Is the CCSD density matrix that of any state? Carbonyl fluoride (COF₂) with C–O at 2 Å, (4e, 4o)

The model geometry is planar C2v, with these bond lengths in Å: each C–F 1.32; C–O 1.16. Angle: F1–C–F2 107°. From there C–O is set to 2 Å, the pieces moving rigidly. H is the Coulomb Hamiltonian of 4 electrons in the 4 natural orbitals of a ¹A₁ CASSCF/cc-pVDZ solution, with 14 inner orbitals (7 a₁, 1 a₂, 1 b₁, 5 b₂) kept full. This finite model is defined by its integrals in double precision, and its lower bounds say nothing about the continuum.

Orbitals (C2v labels; main atomic weights):
1 (a₁): σ(C–O); O 2p 43%, C 2p 26%, C 2s 26%
2 (b₁): π(C–O); O 2p 72%, C 2p 26%
3 (b₁): π*(C–O); C 2p 62%, O 2p 28%
4 (a₁): σ*(C–O); O 2p 56%, C 2s 22%

The determinant Φ with occupations |2200⟩ lies at −311.2556 hartree. E is H's lowest singlet eigenvalue, in millihartree (mEh) from there, and −E will be called the correlation energy. Which positivity conditions do the CCSD moments break, and does that take the CCSD energy below E?

Energy bounds are rounded outwards (lower ones down, upper ones up), and the Hartree–Fock, MP2, CCSD and CCSD(T) energies towards E. The bounds' gaps, and the percentages that follow, come from the printed numbers.

⟨H⟩ is linear in the one- and two-electron density matrices (the moments), so its minimum under conditions that every state obeys is a lower bound, here certified in interval arithmetic. The minimizing moments are called the optimum. With annihilators a, occupations n = a†a and their total N, ⟨B†B⟩ ≥ 0 for any linear combination B of monomials aa (D), a†a† (Q) or a†a (G). For aaa (T1) or a†aa (T2), the three-electron terms cancel in ⟨B†B + BB†⟩ ≥ 0. The moments are spin-invariant, and obey the sum rules ⟨X(N − 4)⟩ = ⟨XS_z⟩ = 0 for X = 1 or a†a.

Full CI (12 ¹A₁ functions) gives a state Ψ with the leading weights |2200⟩ 0.737, |1111⟩ 0.097, |2020⟩ 0.076, |0202⟩ 0.037, |0022⟩ 0.024, |1021⟩ 0.011. Ψ proves E ≤ −198.651 and is numerically exact, so a lower bound's gap to that is its own slack. MP2, CCSD (iterated from the CISD amplitudes) and CCSD(T) are floating-point values for the same H, on the restricted Hartree–Fock solution that Φ relaxes to. Its HOMO–LUMO gap is 0.57 hartree. In mEh from Φ, it lies at −105.218, MP2 at −122.496, CCSD at −190.930 and CCSD(T) at −195.652. Counted from Hartree–Fock, as is usual, the correlation energy would be only 93.433 mEh, and the shares of −E below would be 2.1 times as large.

The CCSD moments are symmetrized matrix elements between its left (Λ) and right states. They obey the sum rules and give its energy, but since the two states differ, squares need not be positive. Like the optima, they are uncertified. In this selection, n with no arrow counts both spins, and S is an orbital's spin.
rounded mean of | Ψ | CCSD | DQG+T1+T2 | DQG
n₁ | 1.752 | 1.799 | 1.745 | 1.750
n₂ | 1.659 | 1.766 | 1.664 | 1.677
n₃ | 0.332 | 0.197 | 0.330 | 0.307
n₄ | 0.257 | 0.238 | 0.261 | 0.266
a†₃↑a†₃↓a₂↓a₂↑ | −0.265 | −0.147 | −0.261 | −0.265
a†₄↑a†₄↓a₁↓a₁↑ | −0.209 | −0.128 | −0.216 | −0.225
a†₄↑a†₄↓a₂↓a₂↑ | −0.084 | −0.159 | −0.070 | −0.074
S₁·S₂ | −0.068 | −0.089 | −0.070 | −0.062
S₁·S₄ | −0.028 | −0.059 | −0.030 | −0.052

An eigenvalue is the least value of a condition's mean square over B with coefficients of norm 1. For the CCSD moments:
condition | eigenvalue | its operator B
D | −0.018 | 0.95 a₃↓a₃↑ + 0.17 a₃↓a₂↑ − 0.17 a₃↑a₂↓ + 0.16 a₂↓a₂↑ + 0.11 a₁↓a₁↑ + …
Q | −0.019 | 0.91 a†₂↑a†₂↓ + 0.19 a†₄↑a†₄↓ − 0.18 a†₂↑a†₃↓ + 0.18 a†₂↓a†₃↑ + 0.15 a†₃↑a†₃↓ + …
G | −0.026 | 0.53 a†₂↑a₃↑ + 0.53 a†₂↓a₃↓ + 0.44 a†₁↑a₄↑ + 0.44 a†₁↓a₄↓ − 0.12 a†₄↑a₁↑ + …
T1 | −0.025 | 0.65 a₃↓a₃↑a₁↑ + 0.46 a₄↑a₂↓a₂↑ + 0.38 a₃↓a₂↑a₁↑ − 0.27 a₄↑a₃↑a₂↓ − 0.19 a₃↑a₂↓a₁↑ + …
T2 | −0.054 | 0.44 a†₁↓a₄↓a₂↑ + 0.42 n₃↑a₂↑ + 0.29 a†₁↑a₄↑a₂↑ + 0.29 n₃↓a₂↑ + 0.25 a†₂↓a₃↓a₂↑ + …

CCSD violates D, for example on orbitals 1 [σ(C–O)], 2 [π(C–O)] and 3 [π*(C–O)]. Take B₁ = a₁↓a₁↑, B₂ = a₂↓a₂↑ and B₃ = a₃↓a₃↑.
rounded mean of | Ψ | CCSD
B₁†B₁ = n₁↑n₁↓ | 0.822 | 0.829
B₂†B₂ = n₂↑n₂↓ | 0.777 | 0.808
B₃†B₃ = n₃↑n₃↓ | 0.114 | 0.024
B₁†B₂ = a†₁↑a†₁↓a₂↓a₂↑ | 0.032 | 0.035
B₁†B₃ = a†₁↑a†₁↓a₃↓a₃↑ | −0.062 | −0.098
B₂†B₃ = a†₂↑a†₂↓a₃↓a₃↑ | −0.265 | −0.147
For B = B₁ + B₂ + 6B₃, the last column gives ⟨B†B⟩ = 0.829 + 0.808 + 36×0.024 + 2×0.035 − 12×0.098 − 12×0.147 = −0.369, against 1.843 in Ψ.

CCSD violates Q, for example on orbitals 2 [π(C–O)], 3 [π*(C–O)] and 4 [σ*(C–O)]. Take B₁ = a†₃↑a†₃↓, B₂ = a†₄↑a†₄↓ and B₃ = a†₂↑a†₂↓.
rounded mean of | Ψ | CCSD
B₁†B₁ = (1−n₃↑)(1−n₃↓) = 1 − n₃↑ − n₃↓ + n₃↑n₃↓ | 0.782 | 0.827
B₂†B₂ = (1−n₄↑)(1−n₄↓) = 1 − n₄↑ − n₄↓ + n₄↑n₄↓ | 0.817 | 0.810
B₃†B₃ = (1−n₂↑)(1−n₂↓) = 1 − n₂↑ − n₂↓ + n₂↑n₂↓ | 0.118 | 0.042
B₁†B₂ = a₃↓a₃↑a†₄↑a†₄↓ = a†₄↑a†₄↓a₃↓a₃↑ | 0.035 | 0.039
B₁†B₃ = a₃↓a₃↑a†₂↑a†₂↓ = a†₂↑a†₂↓a₃↓a₃↑ | −0.265 | −0.147
B₂†B₃ = a₄↓a₄↑a†₂↑a†₂↓ = a†₂↑a†₂↓a₄↓a₄↑ | −0.084 | −0.159
For B = B₁ + B₂ + 5B₃, the last column gives ⟨B†B⟩ = 0.827 + 0.810 + 25×0.042 + 2×0.039 − 10×0.147 − 10×0.159 = −0.295, against 1.129 in Ψ.

CCSD violates G, for example on orbitals 1 [σ(C–O)], 2 [π(C–O)], 3 [π*(C–O)] and 4 [σ*(C–O)]. Take B₁ = a†₄↑a₁↓, B₂ = a†₃↑a₂↓ and B₃ = a†₂↑a₃↓.
rounded mean of | Ψ | CCSD
B₁†B₁ = n₁↓(1−n₄↑) = n₁↓ − n₁↓n₄↑ | 0.832 | 0.817
B₂†B₂ = n₂↓(1−n₃↑) = n₂↓ − n₂↓n₃↑ | 0.792 | 0.815
B₃†B₃ = (1−n₂↑)n₃↓ = n₃↓ − n₂↑n₃↓ | 0.128 | 0.031
B₁†B₂ = a†₁↓a₄↑a†₃↑a₂↓ = −a†₁↓a†₃↑a₄↑a₂↓ | −0.062 | −0.031
B₁†B₃ = a†₁↓a₄↑a†₂↑a₃↓ = −a†₁↓a†₂↑a₄↑a₃↓ | −0.134 | −0.128
B₂†B₃ = a†₂↓a₃↑a†₂↑a₃↓ = −a†₂↑a†₂↓a₃↓a₃↑ | 0.265 | 0.147
For B = B₁ − B₂ + 5B₃, the last column gives ⟨B†B⟩ = 0.817 + 0.815 + 25×0.031 + 2×0.031 − 10×0.128 − 10×0.147 = −0.281, against 0.958 in Ψ.

CCSD violates T1, for example on orbitals 1 [σ(C–O)], 2 [π(C–O)], 3 [π*(C–O)] and 4 [σ*(C–O)]. Take B₁ = a₃↑a₁↓a₁↑ and B₂ = a₄↓a₂↑a₁↑ (braces are anticommutators).
rounded mean of | Ψ | CCSD
{B₁†, B₁} = n₁↑n₁↓n₃↑ + (1−n₁↑)(1−n₁↓)(1−n₃↑) = 1 − n₁↑ − n₁↓ − n₃↑ + n₁↑n₁↓ + n₁↑n₃↑ + n₁↓n₃↑ | 0.116 | 0.026
{B₂†, B₂} = n₁↑n₂↑n₄↓ + (1−n₁↑)(1−n₂↑)(1−n₄↓) | 0.009 | 0.011
{B₁†, B₂} = [n₁↑ + (1−n₁↑)]a†₁↓a†₃↑a₄↓a₂↑ = a†₁↓a†₃↑a₄↓a₂↑ | 0.014 | 0.034
In the last column the cross term's size exceeds the Cauchy–Schwarz limit √(0.026×0.011) = 0.017. For B = B₁ − B₂, ⟨B†B + BB†⟩ = 0.026 + 0.011 − 2×0.034 = −0.031, against 0.097 in Ψ.

The lower bounds L are:
conditions | L | gap over −E | seconds
DQ | −742.528 | 274% | 0.03
DQG | −209.405 | 5.4% | 0.05
DQG+T1 | −202.370 | 1.9% | 0.07
DQG+T1+T2 | −200.600 | 0.98% | 0.1
Each comes with an identity ⟨H⟩ − L = a sum of squares, which holds for any moments that obey the sum rules. Split by condition, the certificates found give, in mEh:
certificate | moments | D | Q | G | T1 | T2 | rounding | ⟨H⟩ − L
DQ | Ψ | 272.554 | 271.323 | – | – | – | 0.000 | 543.877
DQ | CCSD | 275.035 | 276.563 | – | – | – | 0.000 | 551.598
DQG | Ψ | 0.831 | 0.584 | 9.337 | – | – | 0.002 | 10.754
DQG | CCSD | 0.499 | 0.638 | 17.337 | – | – | 0.001 | 18.475
DQG+T1 | Ψ | 0.629 | 0.638 | 2.052 | 0.399 | – | 0.001 | 3.719
DQG+T1 | CCSD | −0.161 | −0.479 | 8.060 | 4.019 | – | 0.001 | 11.440
DQG+T1+T2 | Ψ | 0.221 | 0.000 | 0.892 | 0.012 | 0.823 | 0.001 | 1.949
DQG+T1+T2 | CCSD | 0.315 | 0.000 | 4.761 | −0.008 | 4.602 | 0.000 | 9.670

CCSD is at least 7.721 mEh above E (about 3.9% of −E), although no state has its moments. CCSD(T) is at least 2.999 mEh above E (about 1.5% of −E). MP2 is at least 76.155 mEh above E (about 38% of −E).